The Ising ferromagnet in a field on a two-dimensional net with coordination 3, 4 and 6, from its Lee–Yang zeros

The infinite net has sites A to E in each cell (r₁,r₂). The bonds are A–B, A–C(1,0), A–E(0,−1), B–C, B–D, B–D(0,−1), B–E, B–E(0,−1), C–D, D–E and their translates, where a bare letter means cell 0. Relative to all spins up, each bond of unlike spins has weight u = e^(−2βJ) = 1/2, and each down spin z = e^(−2βh) = 2/3. Bound p = lim (ln Z)/N per site.

Bounds are rounded outwards (lower ones down, upper ones up), and the table's gaps come from the printed numbers.

By Lee and Yang all zeros lie at z = e^(iθ), so p is the mean of g(x) = ½ ln(1/9 + (2/3)x) over x = 2 − 2cos θ in [0, 4], and g's derivatives alternate in sign. The cluster expansion p = Σ bₖzᵏ gives cₖ = ⟨cos kθ⟩ = −k bₖ, and then ⟨x⟩ = 2 − 2c₁, ⟨x²⟩ = 6 − 8c₁ + 2c₂, and so on.

A cell has two sites of coordination 3, two sites of coordination 4 and one site of coordination 6, ten bonds, four triangles and three four-rings. Expanding the density of down spins on Weitz's tree of self-avoiding walks gives, per cell of five sites:
5b₁ = 2u³ + 2u⁴ + u⁶, so c₁ = −5/64
5b₂ = u⁴ + 2u⁵ − u⁶ + 2u⁸ − 2u⁹ − 4u¹⁰ − (1/2)u¹², so c₂ = −179/4096
5b₃ = 2u⁶ + 2u⁷ − u⁸ + (14/3)u⁹ − 2u¹⁰ − 18u¹¹ − (25/3)u¹² + 10u¹³ + 4u¹⁴ + 2u¹⁵ + 6u¹⁶ + (1/3)u¹⁸, so c₃ ≈ −0.02456
5b₄ = 2u⁷ + (15/2)u⁸ + 4u⁹ + 2u¹⁰ − 10u¹¹ − (115/2)u¹² − 36u¹³ + 59u¹⁴ + 52u¹⁵ − 11u¹⁶ + 18u¹⁷ + 31u¹⁸ − 28u¹⁹ − 24u²⁰ − 2u²¹ − 8u²² − (1/4)u²⁴, so c₄ ≈ −0.02925
5b₅ = 7u⁸ + 14u⁹ + 10u¹⁰ − 20u¹¹ − 42u¹² − 108u¹³ − 117u¹⁴ + (962/5)u¹⁵ + 297u¹⁶ − 74u¹⁷ − 73u¹⁸ + 204u¹⁹ − (323/5)u²⁰ − 346u²¹ − 72u²² + 82u²³ − 19u²⁴ + 54u²⁵ + 64u²⁶ + 2u²⁷ + 10u²⁸ + (1/5)u³⁰, so c₅ ≈ −0.03383
The next cₖ are about −0.0346, −0.0330, −0.0317, −0.0304, −0.0282.

For k = 0, 1, …, the moments mₖ = ⟨xᵏ⟩ begin 1, 69/32, 13389/2048, 2866341/131072, then about 76.6371, 276.017. The means of (4 − x)xᵏ begin 59/32, 4275/2048, 561243/131072, then about 10.8367, 30.5317. These means, and the rules and series below, use the unrounded cₖ.

A Gauss, Radau or Lobatto rule replaces the spectrum by a few weighted nodes with the same moments up to order K, fixing none, one or both ends of x's range as nodes. The others are the roots of a polynomial that is orthogonal under the weight which vanishes at those ends. The rule integrates a Hermite interpolant of g, whose remainder has one sign, so rules with a node at 0 give lower bounds and the others upper bounds.
K = 1: Lobatto gives (59/128) g(0) + (69/128) g(4) ≈ −0.50639 + 0.27537, so p ≥ −0.232.
   Gauss gives g(69/32), so p ≤ 0.219.
K = 2: Radau gives 0.28882 g(0) + 0.71118 g(3.0319) ≈ −0.31730 + 0.26927, so p ≥ −0.049.
   Radau gives 0.6429 g(1.132) + 0.3571 g(4) ≈ −0.0463 + 0.1824, so p ≤ 0.137.
K = 3: Lobatto gives 0.2065 g(0) + 0.5222 g(2.051) + 0.2713 g(4) ≈ −0.2269 + 0.1021 + 0.1386, so p ≥ 0.013.
   Gauss, from the roots of 164992x² − 679106x + 385671, gives 0.46434 g(0.68038) + 0.53566 g(3.4356) ≈ −0.133 + 0.235, so p ≤ 0.102.
K = 4: Radau, from the roots of x² − 5.0483x + 5.1643, gives 0.1581 g(0) + 0.4068 g(1.425) + 0.4351 g(3.623) ≈ −0.174 + 0.012 + 0.202, so p ≥ 0.040.
   Radau, from the roots of x² − 3.1213x + 1.2114, gives 0.3607 g(0.4542) + 0.4238 g(2.667) + 0.2155 g(4) ≈ −0.159 + 0.135 + 0.110, so p ≤ 0.086.

Gaps are relative to the last row's midpoint, p ≈ 0.0675, and K = 9 is skipped.
K | p ≥ | p ≤ | gap/p
5 | 0.052 | 0.078 | 39%
6 | 0.059 | 0.074 | 22%
7 | 0.0628 | 0.0710 | 12%
8 | 0.0648 | 0.0696 | 7.1%
10 | 0.0666 | 0.0684 | 2.7%
These rules and 10 exact moments took 1 s. Up to K = 2 the lower rules don't beat the trivial p ≥ 0. The cluster expansion begins with about 0.05208 + 0.009711 + 0.002425 + 0.001445 ≈ 0.06566. Over a range of z, until the bounds grow wide, K = 8 gives:
z | p ≥ | p ≤
1/10 | 0.008039 | 0.008040
1/4 | 0.021061 | 0.021063
1/2 | 0.04615 | 0.04654
2/3 | 0.0648 | 0.0696
3/4 | 0.072 | 0.086

The magnetization is M = ⟨(5/9)/(1/9 + (2/3)x)⟩. That function's derivatives have the opposite signs, so the K = 10 rules swap sides and give 0.792 ≤ M ≤ 0.828. Using only |cₖ| ≤ 1 beyond order 10 would leave a gap of 0.0055 in p, 3.1 times the one in the row K = 10.